Freezing one spin at a time: a lower bound for an 11-site piece of the triangular lattice in the Hubbard model

The sites, with one orbital each, lie on a triangular grid:

   1       2
 3   4   5   6
   7   8   9
    10  11

The 20 nearest-neighbour bonds are 3–4–5–6, 7–8–9, 10–11, 1–3, 1–4, 2–5, 2–6, 3–7, 4–7, 4–8, 5–8, 5–9, 6–9, 7–10, 8–10, 8–11 and 9–11. The Hamiltonian is H = −t Σ hᵢⱼ + Σ εᵢnᵢ + U Σ nᵢ↑nᵢ↓, where hᵢⱼ = Σσ (c†ᵢσ cⱼσ + h.c.) hops along a bond. Here t = −1 and U = 2, so energies are in units of |t|. The site energy εᵢ is 2 on site 8, and 0 elsewhere.

We bound E₀, the lowest energy of this finite lattice model with 10 electrons, from below using only 11×11 matrices.

Bounds are rounded outwards (lower ones down, upper ones up), unless marked “about”. Gaps and percentages come from the printed numbers.

The one-electron levels are −2.208, −1.643, −1.537, −1 (twice), −0.387, 0.335, 0.373, 2, 2.372 and 4.694, so 10 free electrons close a shell below a gap of 0.613. Minimizing the one-body part and the interaction separately gives about −14.78. From above, the best determinant found, which breaks spin symmetry with |n↑ − n↓| up to 0.34, gives −10.058 and a Lanczos vector of spin 0 over 213,444 determinants gives E₀ ≤ −10.677, a correlation energy of 0.619.

Every multiplet has a state with five electrons of each spin. Write H = H↑ + H↓, where H↑ has the up spins' one-body terms and half of the interaction. The down electrons don't move in H↑ (a Falicov–Kimball model), so its minimum is found by freezing them on five sites, raising those by 1, and filling the lowest five levels. H↓ has the same minimum. There are 462 patterns, in 236 symmetry classes, and all were bounded in interval arithmetic in 0.01 s. These are the lowest eight and the highest two. A bond is cut if just one of its ends holds a frozen electron.

frozen on | equivalent patterns | bonds cut | moving electrons there | energy ≥
{1, 2, 7, 8, 9} | 1 | 14 | 1.17 | −5.9608
{1, 7, 8, 9, 10} | 2 | 11 | 1.13 | −5.9457
{1, 2, 8, 9, 10} | 2 | 13 | 1.13 | −5.9375
{1, 2, 7, 8, 10} | 2 | 11 | 1.18 | −5.9093
{2, 7, 8, 9, 10} | 2 | 11 | 1.21 | −5.8751
{1, 3, 8, 9, 10} | 2 | 12 | 1.15 | −5.8538
{1, 7, 8, 10, 11} | 2 | 8 | 1.18 | −5.8284
{1, 2, 8, 10, 11} | 1 | 10 | 1.27 | −5.8277
{3, 4, 5, 6, 10} | 2 | 13 | 1.91 | −5.0471
{3, 4, 5, 6, 7} | 2 | 10 | 2.09 | −4.9841

With {1, 2, 7, 8, 9} frozen, the filled levels are −1.908, −1.459, −1.144, −0.731 and −0.720, and the next is 0.388. Before rounding, the filled levels add up to the table's first energy, so E₀ ≥ 2×(−5.9608) = −11.9216. That closes 70% of the distance from −14.78 to the upper bound and leaves 201% of the correlation energy.

Nothing yet makes the frozen and the moving electrons share one density, as the two spins do at Sᶻ = 0 in any multiplet. Adding Σ wᵢ(nᵢ↑ − nᵢ↓) to H↑ and subtracting it from H↓ leaves H unchanged, and keeps the halves mirror images. A moving electron now pays wᵢ and a frozen one −wᵢ. The table gives mean densities per spin and site for the pattern above, each rounded on its own, and tuned values of w, with w₁ = 0.

equivalent sites | frozen | moving | trial state | w
1, 2 | 1 | 0.23 | 0.42 | 0
3, 6 | 0 | 0.70 | 0.49 | 0.13
4, 5 | 0 | 0.68 | 0.56 | 0.22
7, 9 | 1 | 0.28 | 0.42 | 0.05
8 | 1 | 0.13 | 0.31 | −0.08
10, 11 | 0 | 0.54 | 0.45 | 0.03

lowest patterns now | bonds cut | filled levels' sum ≥ | Σw over the pattern | energy ≥
{3, 4, 5, 8, 10} | 12 | −4.9863 | 0.52 | −5.5063
{5, 7, 8, 9, 10} | 10 | −5.2336 | 0.27 | −5.5036
{1, 3, 4, 5, 10} | 10 | −4.9034 | 0.6 | −5.5034
{2, 4, 5, 6, 7} | 9 | −4.8833 | 0.62 | −5.5033
{1, 3, 5, 9, 10} | 13 | −5.0714 | 0.43 | −5.5014
{1, 3, 8, 9, 10} | 12 | −5.3709 | 0.13 | −5.5009

So E₀ ≥ 2×(−5.5063) = −11.0126, and the gap shrinks by 73%, to 54% of the correlation energy. For other U and electron numbers N the same steps give:

U | N | a lowest pattern at w = 0 | bonds cut | E₀ ≥ | with tuned w | E₀ ≤ (determinant)
−4 | 10 | {3, 4, 5, 6, 10} | 13 | −28.517 | −27.868 | −26.109
0.5 | 10 | {1, 2, 7, 8, 9} | 14 | −13.948 | −13.648 | −13.575
4 | 10 | {1, 2, 8, 9, 10} | 13 | −10.071 | −8.877 | −6.541
8 | 10 | {1, 3, 8, 10, 11} | 9 | −8.254 | −6.888 | −4.195
16 | 10 | {2, 6, 8, 9, 10} | 10 | −7.032 | −5.607 | −3.196
2 | 4 | {3, 8} | 9 | −7.592 | −7.359 | −6.974
2 | 6 | {1, 2, 8} | 10 | −10.353 | −9.626 | −8.979
2 | 8 | {1, 2, 8, 10} | 11 | −11.577 | −10.848 | −9.955
2 | 12 | {1, 6, 7, 8, 10, 11} | 11 | −10.359 | −9.783 | −8.854
2 | 14 | {3, 4, 5, 6, 7, 8, 10} | 9 | −7.209 | −6.739 | −6.032
2 | 16 | {1, 2, 3, 4, 5, 6, 7, 8} | 6 | −3.211 | −2.671 | −2.344